A two-dimensional acceptor with heavy–light hole mixing

In effective atomic units H = ½p² + 0.2[(p_x² − p_y²)σ_x + 2p_xp_yσ_y] − 2σ_z − 1/r, with Pauli matrices σ for the two hole subbands. Enclose E, the lowest level with F_z = L_z + σ_z = −1, in the 2D continuum.

Bounds are rounded outwards (lower ones down, upper ones up), and each ε up to which W ≥ 0 is proved is rounded down. Gaps and percentages come from the printed numbers.

The bands' inverse masses are 0.6 and 1.4. At p = 0 the states σ_z = 1, −1 have energies −2 and 2, so the lowest edge is E₀ = −2. The kinetic energy is ½p·Gp for a 4×4 matrix G, whose symmetric choice has eigenvalues 0.2, 1 (×2) and 1.8. The momenta commute, so 0.4iε_abσ_z can be added to G_ab for free, which makes them 0.6 (×3) and 2.2.

The kinetic energy is at least 0.3p², and the sector's lowest Coulomb level has n = 1/2, so E ≥ −1/(2·0.6·0.5²) − 2 ≥ −5.33334. From above, the trial function e^(−λr) with n, m, spin = 1/2, 0, ↓ has ⟨H⟩ = 0.5λ² − 2λ + 2, and λ = 2 gives E ≤ 0.

To prove E ≥ ε, show that H − ε has no negative eigenvalue. For a share t of the kinetic energy, write H − ε = [t(p² + λ²)/2 − 1/r] + W. The bracket is diagonal in the Sturmians, which are Coulomb functions with the common exponent λ and ⟨1/r⟩ = 1. Its entries are tλn − 1, with n = radial nodes + |m| + ½, so only the first few are negative. W is a sum of squares ‖Xψ‖². Projecting each Xψ on a few Sturmians can only lower it, and leaves a finite matrix (Bazley–Fox).

Take t = 0.59, λ = 2.85 and ε = −4.39614, so that W = ½p·(G − 0.59)p + diag(0.0000025, 4.0000025). Drop the last term, which is positive. Let c₁ to c₁₀ be ψ's coefficients on (n, m, spin) = (1/2, 0, ↓), (3/2, 0, ↓), (5/2, 0, ↓), (5/2, −2, ↑), (7/2, 0, ↓), (7/2, −2, ↑), (9/2, 0, ↓), (9/2, −2, ↑), (11/2, 0, ↓), (11/2, −2, ↑). The bracket is nonnegative on all others, and on these it gives
  −0.15925c₁² + 1.52225c₂² + 3.20375c₃² + 3.20375c₄² + 4.88525c₅² + 4.88525c₆² + 6.56675c₇² + 6.56675c₈² + 8.24825c₉² + 8.24825c₁₀².
Projected on n ≤ 9/2, the term in p·(G − t)p adds
  0.2727(c₁ + (6/7)c₂ − (5/14)c₃ − 2.134c₄ − (1/2)c₅ − (10√30/41)c₆ − (9/14)c₇ − 0.9917c₈ − (5/14)c₉ − 0.5049c₁₀)²
  + 0.5008(c₂ + (3/4)c₃ + (5√6/41)c₄ − (7/12)c₅ − 1.559c₆ − (3/4)c₇ − (15√10/41)c₈ − (5/12)c₉ − 0.5891c₁₀)²
  + 0.6573(c₃ + (20√6/123)c₄ + (5/9)c₅ + 0.2969c₆ − c₇ − (20√10/41)c₈ − (5/9)c₉ − 0.7854c₁₀)²
  + 0.06974(c₄ + 0.4227c₆ − 0.06359c₈ − 0.03238c₁₀)²
  + 0.6492(c₅ + (4√30/41)c₆ − c₉ − (4√210/41)c₁₀)²
  + 0.07984(c₆ + 0.4604c₈ − 0.07659c₁₀)²
  + 0.07857(c₈ + (√21/7)c₁₀)²
  + 0.04205(c₁₀)².
The sum has the diagonal 0.113, 2.22, 4.18, 4.66, 5.98, 6.92, 7.62, 9.17, 9.22, 10.3. Eliminating c₁₀ down to c₁ gives the pivots 10.3, 9.04, 8.94, 7.28, 6.78, 5.68, 4.59, 3.82, 1.94, 0.010. With no negative pivots, E ≥ −4.39614.

Now every square is projected on n ≤ N + 1. The upper bound is Rayleigh–Ritz's on n ≤ N, with its own λ, and both are checked in interval arithmetic.
N | functions | λ | t | lower | upper | gap/binding | seconds, given λ
1/2 | 1 | 1.4 | 0.58 | −2.57 | 0.0 | 32 | 0.06
3/2 | 2 | 1.1 | 0.57 | −2.35 | 0.0 | 29 | 0.05
5/2 | 4 | 0.85 | 0.593 | −2.23 | −2.080 | 1.9 | 0.05
9/2 | 8 | 0.85 | 0.47 | −2.170 | −2.0808 | 1.1 | 0.05
13/2 | 12 | 0.5 | 0.598 | −2.0841 | −2.08094 | 0.039 | 0.05
19/2 | 18 | 0.5 | 0.598 | −2.08128 | −2.080974 | 0.0038 | 0.05
27/2 | 26 | 0.5 | 0.59 | −2.08113 | −2.080996 | 0.0017 | 0.06
39/2 | 38 | 0.5 | 0.59 | −2.081059 | −2.0810043 | 6.8e-4 | 0.07
55/2 | 54 | 0.5 | 0.59 | −2.081033 | −2.0810066 | 3.3e-4 | 0.06
79/2 | 78 | 0.5 | 0.59 | −2.081020 | −2.0810073 | 1.6e-4 | 0.08
111/2 | 110 | 0.5 | 0.59 | −2.0810139 | −2.0810075 | 7.9e-5 | 0.1
159/2 | 158 | 0.5 | 0.59 | −2.0810107 | −2.0810076 | 3.8e-5 | 0.2
The binding energy obeys 0.0810076 ≤ E₀ − E ≤ 0.0810107, and relative gaps use its lower end. The earlier lower bounds fall short of the best upper one by 4010% (heaviest mass) and 2860% (the worked projection).

At N = 159/2 and λ = 0.5, a small t leaves more Sturmians with tλn < 1, and a large t makes W ≥ 0 fail sooner:
t | 1/(tλ) | W ≥ 0 is proved up to ε = | lower
0.06 | 33.3 | −2.00750 | −2.41
0.1 | 20.0 | −2.01250 | −2.08114
0.3 | 6.67 | −2.03750 | −2.081024
0.59 | 3.39 | −2.07375 | −2.0810107

The best Ritz function's moments (uncertified), with the first trial's in brackets, are ⟨1/r⟩ ≈ 0.167 (4.00), ⟨r⟩ ≈ 7.34 (0.500), ⟨p²⟩ ≈ 0.172 (4.00) and ⟨σ_z⟩ ≈ 0.999 (−1.00). The weights of abs(m) = 0 and 2 are 5.9e-4 and 0.99941.

Varying the coefficient of −σ_z:
coefficient of −σ_z | E₀ | binding at least | at most
0 | 0 | 2.30316 | 2.30344
1 | −1 | 0.4652 | 0.4664
2 | −2 | 0.081007 | 0.081011
4 | −4 | 0.080321 | 0.080325
8 | −8 | 0.080140 | 0.080144

The sector's lowest level of H + gσ_z is concave in g, and its slope is the mean ⟨σ_z⟩. So the chords between lower bounds at ±g and E ≤ −2.0810076 enclose that mean.
g | lower at g | lower at −g | mean ≥ | ≤
0.6 | −1.4844960 | −2.6806043 | 0.9941 | 0.9994
0.06 | −2.0210878 | −2.1409446 | 0.99866 | 0.99895
0.006 | −2.0750179 | −2.0870037 | 0.9982 | 0.9994